Delsarte–Yudin and Cohn–Woo three-point bounds for 47 particles on the sphere S¹⁴ with the Yukawa repulsion exp(−2r)/r

N = 47 classical particles lie on the unit sphere in ℝ¹⁵, and r is the chord between two. The energy E sums exp(−2r)/r over all 1081 pairs, and E₀ is its minimum.

Bounds are rounded outwards (lower ones down, upper ones up). The percentages that pairs and triples leave or close come from the printed bounds.

Write exp(−2r)/r as f(t), with t = x·y = 1 − r²/2. The zonal polynomials of S¹⁴ are P₁ = t, P₂ = (15t² − 1)/14, P₃ = (17t³ − 3t)/14, P₄ = (323t⁴ − 102t² + 3)/224, … By the addition theorem, each structure factor S_k = 1 + (2/47) Σ_pairs P_k(t) is a sum of squares. For h = Σ c_k P_k,
E = 1104.5 c₀ − 23.5 h(1) + Σ_pairs (f − h) + 23.5 Σ_(k≥1) c_k S_k,
so E₀ ≥ 1104.5 c₀ − 23.5 h(1) if h ≤ f and c₁, c₂, … ≥ 0.

Where should h touch f? The uniform moments are ⟨t^j⟩ = 0, 1/15, 0, 1/85, … If S₁ to S_m vanished, a particle's 46 partners would have Σ t^j = 47⟨t^j⟩ − 1 = −1, 32/15, −1, −38/85, … up to j = m. Rule m, the Gauss or Radau quadrature for these sums, puts w partners at each root t of a polynomial. As f's derivatives are nonnegative, its Hermite interpolant there is an h ≤ f. Each has c_k ≥ 0, and proves E₀ ≥ 23.5 Σ w f. The last column is the rule's own 1 + Σ w P_(m+1)(t), which no real configuration can make negative. All entries are calculated from the unrounded t and w.
m | polynomial | t (w) | f(t) | lower bound | S_(m+1)
1 | 46t + 1 | −0.022 (46) | 0.04010 | 43.35 | −2.3
2 | (t + 1)(675t − 17) | −1 (2.11), 0.025 (43.89) | 0.009158, 0.04388 | 45.71 | −1.3
3 | 465t² + 210t − 17 | −0.522 (7.14), 0.070 (38.86) | 0.01750, 0.04794 | 46.719 | 1.4
At m = 4, the rule has a root outside (−1, 1). Rule 3 has S₅ = 1.3, S₆ = 0.82, S₇ = 0.95, S₈ = 1.0, S₉ = 1.0, and nothing negative up to k = 16, so by duality those degrees add nothing.

For an explicit h of degree 3, round the nodes to −0.5, −0.5, 0.1, 0.1 (doubled where h is tangent). Calculated unrounded and shown to 6 decimals, f's divided differences are
order 0: 0.018072, 0.018072, 0.050937, 0.050937
order 1: 0.026891, 0.054775, 0.10423
order 2: 0.046472, 0.082425
order 3: 0.059921
h = 0.018072 + 0.026891(t + 0.5) + 0.046472(t + 0.5)² + 0.059921(t + 0.5)²(t − 0.1)
= 0.041637 + 0.082352t + 0.100401t² + 0.059921t³
= 0.048331 + 0.092926 P₁ + 0.093708 P₂ + 0.049347 P₃.
Here f − h = (t + 0.5)²(t − 0.1)² f⁽⁴⁾(ξ)/24 ≥ 0, h(1) = 0.284312 and E₀ ≥ 46.70.

Could real particles follow rule 3? Call its shells A, B. The polynomials ℓ_a = Σ ℓ_ak P_k that are 1 on shell a and 0 on the others are 0.1184 − 1.6898 P₁, 0.8816 + 1.6898 P₁. Sums of their products would be uniform averages, so a pair in shell c, at t, would carry 47 Σ ℓ_ak ℓ_bk P_k(t)/n_k − ℓ_a(1)δ_bc − ℓ_b(1)δ_ac triangles with the other sides a and b, where n_k = 1, 15 counts harmonics. The table uses the unrounded t and ℓ.
ab on c | Gram determinant | count
AA on A | −0.1 | −0.866
AB on A | 0.489 | 7.003
BB on A | 0.713 | 31.86
AA on B | 0.489 | 1.286
AB on B | 0.713 | 5.851
BB on B | 0.986 | 32.012
The count is negative for AA on A. About one particle, each of its B partners would see others at azimuthal cosines −0.529 (×5.851), 0.065 (×32.012), so (from the unrounded values) their structure factors on S¹³ would start 0, 0, 0.17, 1.39, 1.27, 0.82.

For three distinct particles x, y, z let u = x·y, v = x·z, p = y·z − uv and q = (1 − u²)(1 − v²). The zonal polynomials of the azimuths about x become Q₀ = 1, Q₁ = p, Q₂ = (14p² − q)/13, Q₃ = (16p³ − 3pq)/13, Q₄ = (96p⁴ − 32p²q + q²)/65, Q₅ = (24p⁵ − 12p³q + pq²)/13, … Averaged over triples, M_k[i, j] = 45⟨u^i v^j Q_k⟩ + ⟨u^(i+j) (1 − u²)^k⟩ is positive semidefinite, by the same addition theorem, and the Gram determinant requires q ≥ p². A semidefinite program adds this up to total degree D, and interval arithmetic verifies its bound.
D | moments | nearest shells t (w) with w > 0.06, uncertified | lower bound | seconds
6 | 22 | −1 (0.1), −0.51 (7), 0.01 (8.1), 0.08 (30.9) | 46.748 | 0.2
8 | 40 | −0.61 (3.7), −0.31 (5), 0.07 (37.1), 0.46 (0.2) | 46.869 | 0.6
10 | 66 | −1 (0.1), −0.63 (3.4), −0.37 (2.3), −0.02 (22.2), 0.14 (18) | 46.9218 | 4.1
12 | 101 | −0.94 (0.1), −0.58 (4.7), −0.37 (0.4), −0.002 (29.1), 0.18 (11.6) | 46.9372 | 10
14 | 146 | −1 (0.1), −0.58 (5), 0 (30.2), 0.19 (10.7) | 46.9386 | 11
16 | 203 | −1 (0.1), −0.58 (5), 0 (30.2), 0.19 (10.7) | no gain | 14

The best of 1000 numerical descents has, numerically, 5 kinds of site (32 + 6 + 6 + 2 + 1), with t from −0.81 to 0.313. Its verified energy gives 46.9386 ≤ E₀ ≤ 46.9758. Random positions average 54.548, so the correlation energy (the amount that the upper bound saves) is 7.572. Pairs alone leave 3.4% of the correlation energy. Triples close 11.3% of that at D = 6, 58.4% at D = 8, 79.0% at D = 10, 85.0% at D = 12, 85.5% at D = 14 and 85.5% at D = 16, leaving 0.49%.

At D = 8 the gain over pairs (uncertified) falls to 45% without M₀, 22% without M₁ and 60% without M₂. It stays above 95% without any one of q ≥ p², M₃ and M₄. At D = 14, S₁ to S₅ are 0, 0.0043, 0.016, 1.6, 1.1 in the relaxed optimum (where 0 means under 10⁻⁴) and 1.3×10⁻⁶, 0.0061, 0.017, 1.6, 1.1 in the trial. On the trial, the certificate's slack comes from M₂ (41%), penalized triangles (38%), M₁ (14%) and smaller terms (7%). No pair's slack can exceed the gap, so interval bounds on it show that a ground state has every r ≥ 0.44.